Relaxation rate of a birth–death process with self-repressed production

A count n = 0, 1, 2, … rises by one at rate b(n) = 2n + 10/(n + 3) (division + self-repressed production) and falls by one at rate d(n) = 0.1n(n − 1)(n − 2) + 0.1n(n + 1) (three-body loss + recombination with an excess partner). Bound the generator's gap Δ, with no cut-off on n.

Bounds are rounded outwards (lower ones down, upper ones up), and the constant B in Hardy's inequality is rounded up. Percentages come from the printed bounds.

For any observable f, the differences f(n+1) − f(n) decay under a tridiagonal matrix whose row n is −d(n), a(n) = b(n) + d(n+1), −b(n+1). Constants drop out, so its lowest level is Δ. A positive trial vector with successive ratios v(n) gives Chen's Barta-type bound Δ ≥ inf κ(n), κ = a(n) − d(n)/v(n−1) − b(n+1)v(n).
With v = 1, κ = (3n⁴ + 20n³ + 11n² − 138n − 116)/[10(n + 3)(n + 4)], and runs −29/30, −1.1, −7/15, 88/105, 2.78, 5.34, …. Its least value is at n = 1, and gives no bound.

From π(n+1)/π(n) = b(n)/d(n+1), the equilibrium π runs 0.00034, 0.0056, 0.042, 0.14, 0.24, 0.26, 0.18, 0.088, 0.032, 0.0092, 0.0021, …, with median 5. Hardy's inequality gives Δ ≥ 1/(4B), where B is the largest product of a tail's probability and the resistance Σ1/(πb) between it and the median. From the unrounded π, the largest on each side are 0.0003373 × 934.3 for n ≤ 0 and 0.3100 × 0.3465 for n ≥ 6. So Δ ≥ 1/(4 × 0.316) ≥ 0.791.

To force κ ≥ x, take p(n) = b(n+1)v(n) from the pivots p(n) = a(n) − x − b(n)d(n)/p(n−1):
n | b | d | a | p at x = 2.64, rounded down | at 2.65, up
0 | 10/3 | 0 | 53/15 | 0.8933 | 0.8834
1 | 4.5 | 0.2 | 5.1 | 1.452 | 1.432
2 | 6 | 0.6 | 7.8 | 2.68 | 2.637
3 | 23/3 | 1.8 | 181/15 | 4.277 | 4.184
4 | 66/7 | 4.4 | 129/7 | 6.088 | 5.864
5 | 11.25 | 9 | 27.45 | 8.178 | 7.534
6 | 118/9 | 16.2 | 1787/45 | 11.09 | 8.869
7 | 15 | 26.6 | 55.8 | 17.18 | 8.162
8 | 186/11 | 40.8 | 4197/55 | – | −10.86
As p(7) ≥ b(8), continue with v = 1. Then κ(8 + j) − 2.64 ≥ (15j⁴ + 580j³ + 8083j² + 47074j + 92636)/[50(j + 11)(j + 12)] ≥ 0, so Δ ≥ 2.64. The pivot −10.86 shows that a finite block has a level at or below 2.65, so Δ ≤ 2.65.

The same two tests, with x optimized:
pivots kept | tail v | Δ ≥ | Δ ≤ | width over the best upper bound | seconds
2 | 1 | none | 3.09 | – | 0.1
3 | 1 | none | 2.92 | – | 0.1
5 | 1 | 1.68 | 2.75 | 40% | 0.1
7 | 1 | 2.613 | 2.669 | 2.1% | 0.1
9 | 1 | 2.6458 | 2.6487 | 0.11% | 0.1
10 | 1 | 2.64678 | 2.64728 | 0.019% | 0.1
12 | 1 | 2.64694 | 2.64696 | <0.001% | 0.1

So 2.64694 ≤ Δ ≤ 2.64696, a width of under 0.001% of the upper bound. Hardy reaches 30% of that bound. The test function n has ⟨b⟩/Var n ≈ 11.0/2.29, about 1.81 times that bound (uncertified).